Ground-state phase diagram of the Ising model on the hexagonal lattice of chains

The infinite hexagonal lattice of chains consists of the integer points (x, y, z), with metric R² = 3x² + 3xy + 3y² + 2z². Each site has a spin σ = ±1, and H = Σ J σᵢσⱼ + Σ Y σᵢσⱼσₖσₗ, counting each pair once, with couplings labelled by symmetry class. Y acts on every image of the tetrahedron (0,0,0), (1,0,0), (0,1,0), (0,0,1) (12 per site).

class | R² | example | pairs per site
1 | 2 | (0,0,0) to (0,0,1) | 1
2 | 3 | (0,0,0) to (1,0,0) | 3
4 | 8 | (0,0,0) to (0,0,2) | 1

Bound the ground-state energy per site, E₀, for all real J₁, J₂, J₄ and Y.

With spatial averages C = ⟨σᵢσⱼ⟩ and U = ⟨σᵢσⱼσₖσₗ⟩, the energy per site is E = J₁C₁ + 3J₂C₂ + J₄C₄ + 12YU. An inequality that holds in every state of a small cluster can be averaged over all the cluster's symmetry images. That makes it a linear constraint on these moments in any configuration, periodic or not. Below, a, b, c, … are the values on a cluster's sites, in order, and brackets give the classes of their pairs.

On the straight row a (0,0,0), b (0,0,1), c (0,0,2) [ab, bc in class 1; ac in 4], ⟨(a−b+c)²⟩ = 3 − 4C₁ + 2C₄ ≥ 1, as the sum is odd, so L₁ = 1 − 2C₁ + C₄ ≥ 0.
On the equilateral triangle a (0,0,0), b (1,0,0), c (0,1,0) [all pairs in class 2], (a+b+c)² ≥ 1 gives L₂ = 1 + 3C₂ ≥ 0.
On the sites of L₁, (a+b+c)² ≥ 1 gives L₃ = 1 + 2C₁ + C₄ ≥ 0.
On the tetrahedron a (0,0,0), b (1,0,0), c (0,1,0), d (0,0,1), add these lines, whose means follow the arrows:
  −ad → −C₁
  −bc → −C₂
  abcd → U
Over 2⁴ states the least sum is −1, so L₄ = 1 − C₁ − C₂ + U ≥ 0.
On the sites of L₄, add:
  −ad → −C₁
  bc → C₂
  −abcd → −U
Over 2⁴ states the least sum is −1, so L₅ = 1 − C₁ + C₂ − U ≥ 0.
On the sites of L₄, add:
  ad → C₁
  −bc → −C₂
  −abcd → −U
Over 2⁴ states the least sum is −1, so L₆ = 1 + C₁ − C₂ − U ≥ 0.
On the sites of L₄, add:
  ad → C₁
  bc → C₂
  abcd → U
Over 2⁴ states the least sum is −1, so L₇ = 1 + C₁ + C₂ + U ≥ 0.
On a (0,0,−1), b (0,0,0), c (1,0,0), d (0,1,0), e (0,0,1), add:
  ae → C₄
  −(abcd + bcde) → −2U
Over 2⁵ states the least sum is −1, so L₈ = 1 + C₄ − 2U ≥ 0.
On the sites of L₈, add:
  ae → C₄
  abcd + bcde → 2U
Over 2⁵ states the least sum is −1, so L₉ = 1 + C₄ + 2U ≥ 0.
On a (0,0,0), b (1,0,0), c (0,1,0), d (0,0,1), e (1,0,1), add:
  de → C₂
  −(abcd + abce) → −2U
Over 2⁵ states the least sum is −1, so L₁₀ = 1 + C₂ − 2U ≥ 0.
On the sites of L₁₀, add:
  de → C₂
  abcd + abce → 2U
Over 2⁵ states the least sum is −1, so L₁₁ = 1 + C₂ + 2U ≥ 0.
On a (0,0,0), b (1,0,0), c (0,1,0), d (0,0,1), e (1,0,1), f (0,1,1), g (0,0,2), add:
  −(be + cf) − 2dg − 4ad → −8C₁
  2(ab + ac) → 4C₂
  4ag → 4C₄
  2(eg + fg) − (bd + bf + cd + ce) → 0, in a further class 3, with R² = 5
  8adef + 5(bdef + cdef) + 4(abcd + abce + abcf) + 2defg → 32U
Over 2⁷ states the least sum is −16, so L₁₂ = 4 − 2C₁ + C₂ + C₄ + 8U ≥ 0.
On the sites of L₁₂, add:
  4ad + 2dg + be + cf → 8C₁
  2(ab + ac) → 4C₂
  4ag → 4C₄
  bd + bf + cd + ce − 2(eg + fg) → 0, in class 3
  −2defg − 4(abcd + abce + abcf) − 5(bdef + cdef) − 8adef → −32U
Over 2⁷ states the least sum is −16, so L₁₃ = 4 + 2C₁ + C₂ + C₄ − 8U ≥ 0.
On a (0,0,0), b (1,0,0), c (0,1,0), d (0,0,1), e (1,0,1), f (0,1,1), g (0,0,2), k (1,0,2), l (0,1,2), add:
  −2(ad + be + cf + dg + ek + fl) → −12C₁
  −(de + df + ef) → −3C₂
  3(ag + bk + cl) → 9C₄
  2(adef + bdef + cdef + defg + defk + defl) + abcd + abce + abcf + dgkl + egkl + fgkl → 18U
Over 2⁹ states the least sum is −12, so L₁₄ = 4 − 4C₁ − C₂ + 3C₄ + 6U ≥ 0.
On the sites of L₁₄, add:
  2(ad + be + cf + dg + ek + fl) → 12C₁
  −(de + df + ef) → −3C₂
  3(ag + bk + cl) → 9C₄
  −(abcd + abce + abcf + dgkl + egkl + fgkl) − 2(adef + bdef + cdef + defg + defk + defl) → −18U
Over 2⁹ states the least sum is −12, so L₁₅ = 4 + 4C₁ − C₂ + 3C₄ − 6U ≥ 0.
On the sites of L₁₄, add:
  −(ad + be + cf + dg + ek + fl) → −6C₁
  ag + bk + cl → 3C₄
  abcd + abce + abcf + adef + bdef + cdef + defg + defk + defl + dgkl + egkl + fgkl → 12U
Over 2⁹ states the least sum is −7, so L₁₆ = 7 − 6C₁ + 3C₄ + 12U ≥ 0.
On the sites of L₁₄, add:
  ad + be + cf + dg + ek + fl → 6C₁
  ag + bk + cl → 3C₄
  −(abcd + abce + abcf + adef + bdef + cdef + defg + defk + defl + dgkl + egkl + fgkl) → −12U
Over 2⁹ states the least sum is −7, so L₁₇ = 7 + 6C₁ + 3C₄ − 12U ≥ 0.

These, with the obvious 1 − C₄ ≥ 0, enclose a polytope with 16 vertices. As E is linear, its least value at a vertex bounds E₀ from below.

vertex | k with Lₖ = 0 | C₁ | C₂ | C₄ | U | E
I | 1, 4, 5, 6, 8, 10, 13 | 1 | 1 | 1 | 1 | J₁ + 3J₂ + J₄ + 12Y
II | 1, 2, 4, 5, 11, 12, 16 | 1 | −1/3 | 1 | −1/3 | J₁ − J₂ + J₄ − 4Y
III | 3, 4, 6, 7, 9, 11, 12 | −1 | 1 | 1 | −1 | 3J₂ + J₄ − J₁ − 12Y
IV | 2, 3, 6, 7, 10, 13, 17 | −1 | −1/3 | 1 | 1/3 | J₄ + 4Y − J₁ − J₂
V | 2, 3, 7, 9, 11 | −1/3 | −1/3 | −1/3 | −1/3 | (−J₁ − 3J₂ − J₄ − 12Y)/3
VI | 1, 3, 4, 6, 8, 9, 14, 15 | 0 | 1 | −1 | 0 | 3J₂ − J₄
VII | 1, 2, 3, 8, 9 | 0 | −1/3 | −1 | 0 | −J₂ − J₄
VIII | 2, 5, 10 | 1/3 | −1/3 | 1 | 1/3 | (J₁ − 3J₂ + 3J₄ + 12Y)/3
IX | 1, 2, 5, 8, 10 | 1/3 | −1/3 | −1/3 | 1/3 | (J₁ − 3J₂ − J₄ + 12Y)/3
X | 1, 2, 9, 11, 12, 14, 16 | 1/3 | −1/3 | −1/3 | −1/3 | (J₁ − 3J₂ − J₄ − 12Y)/3
XI | 2, 7, 11 | −1/3 | −1/3 | 1 | −1/3 | (3J₄ − J₁ − 3J₂ − 12Y)/3
XII | 2, 3, 8, 10, 13, 15, 17 | −1/3 | −1/3 | −1/3 | 1/3 | (12Y − J₁ − 3J₂ − J₄)/3
XIII | 1, 4, 14, 16 | 5/9 | 1/9 | 1/9 | −1/3 | (5J₁ + 3J₂ + J₄ − 36Y)/9
XIV | 3, 6, 15, 17 | −5/9 | 1/9 | 1/9 | 1/3 | (3J₂ + J₄ + 36Y − 5J₁)/9
XV | 4, 9, 12, 14, 16 | 1/6 | 1/3 | 0 | −1/2 | (J₁ + 6J₂ − 36Y)/6
XVI | 6, 8, 13, 15, 17 | −1/6 | 1/3 | 0 | 1/2 | (6J₂ + 36Y − J₁)/6

Periodic structures realize these:
I: σ = +1 everywhere.
II: σ = −1 only where y ≡ 0 mod 2 (2-site cell).
III: σ = −1 only where z ≡ 0 mod 2 (2-site cell).
IV: σ = −1 only where y + z ≡ 0 mod 2 (2-site cell).
V: σ = −1 only where x − y − z ≡ 0 mod 3 (3-site cell).
VI: σ = −1 only where z ≡ 0, 1 mod 4 (4-site cell).
VII: σ = −1 only where 2y + z ≡ 0, 1 mod 4 (4-site cell).
VIII: σ = −1 only where 2x − 2y + 3z ≡ 0, 1, 4 mod 6 (6-site cell).
IX: σ = −1 only where 2x − 2y − z ≡ 0, 1, 2 mod 6 (6-site cell).
X: σ = +1 only where 2x − 2y − z ≡ 0, 1 mod 6 (6-site cell).
XI: σ = −1 only where 2x − 2y + 3z ≡ 0, 1 mod 6 (6-site cell).
XII: σ = −1 only where 2x − 2y − z ≡ 0, 1, 3 mod 6 (6-site cell).
XIII: σ = +1 only where 3x − 3y − z ≡ 0, 1 mod 9 (9-site cell).
XIV: σ = −1 only at (0,0,−1), (0,0,0), (1,0,0), (0,1,0), (1,0,1), (0,0,2), (0,1,2), (1,0,4), (0,1,4), with periods (1,1,0), (−1,2,0), (0,0,6) (18-site cell).
XV: σ = −1 only where 8x − 8y + 3z ≡ 0, 1, 2, 3, 4, 7, 9, 10, 12, 15, 17, 18 mod 24 (24-site cell).
XVI: σ = −1 only where 8x − 8y + 3z ≡ 0, 1, 2, 3, 8, 9, 11, 13, 14, 16, 18, 19 mod 24 (24-site cell).

As all 16 are realized, the bound is always exact. A realized vertex is a ground state wherever no adjacent vertex (in brackets) is lower, for example:
XIV: 2J₄ ≥ J₁ + 3J₂ (IV), 5J₁ + 24J₂ ≥ 10J₄ + 36Y (VI), J₁ ≥ 6J₂ + 2J₄ (XII), 7J₁ + 12J₂ + 36Y ≥ 2J₄ (XVI).
XV: 5J₁ + 6J₄ + 12Y ≥ 12J₂ (II), 12J₂ + 6J₄ ≥ 7J₁ + 36Y (III), 12J₂ + 36Y ≥ J₁ + 6J₄ (VI), J₁ + 12Y ≥ 12J₂ + 2J₄ (X), 7J₁ + 2J₄ + 36Y ≥ 12J₂ (XIII).
XVI: 7J₁ + 12J₂ + 6J₄ + 36Y ≥ 0 (I), 6J₄ ≥ 5J₁ + 12J₂ + 12Y (IV), J₁ + 12J₂ ≥ 6J₄ + 36Y (VI), J₁ + 12J₂ + 2J₄ + 12Y ≤ 0 (XII), 2J₄ ≥ 7J₁ + 12J₂ + 36Y (XIV).

The last table starts from the box in which each moment has its own range, and admits the Lₖ by cluster size. It counts the region's vertices and those that a structure realizes. The searches whose results were kept took 4 s.

inequalities | vertices | realized | relative volume
none | 16 | 2 | 9.41
up to 3 sites | 12 | 2 | 3.14
up to 4 sites | 13 | 5 | 1.48
up to 5 sites | 14 | 12 | 1.01
up to 7 sites | 14 | 12 | 1.003
up to 9 sites | 16 | 16 | 1.000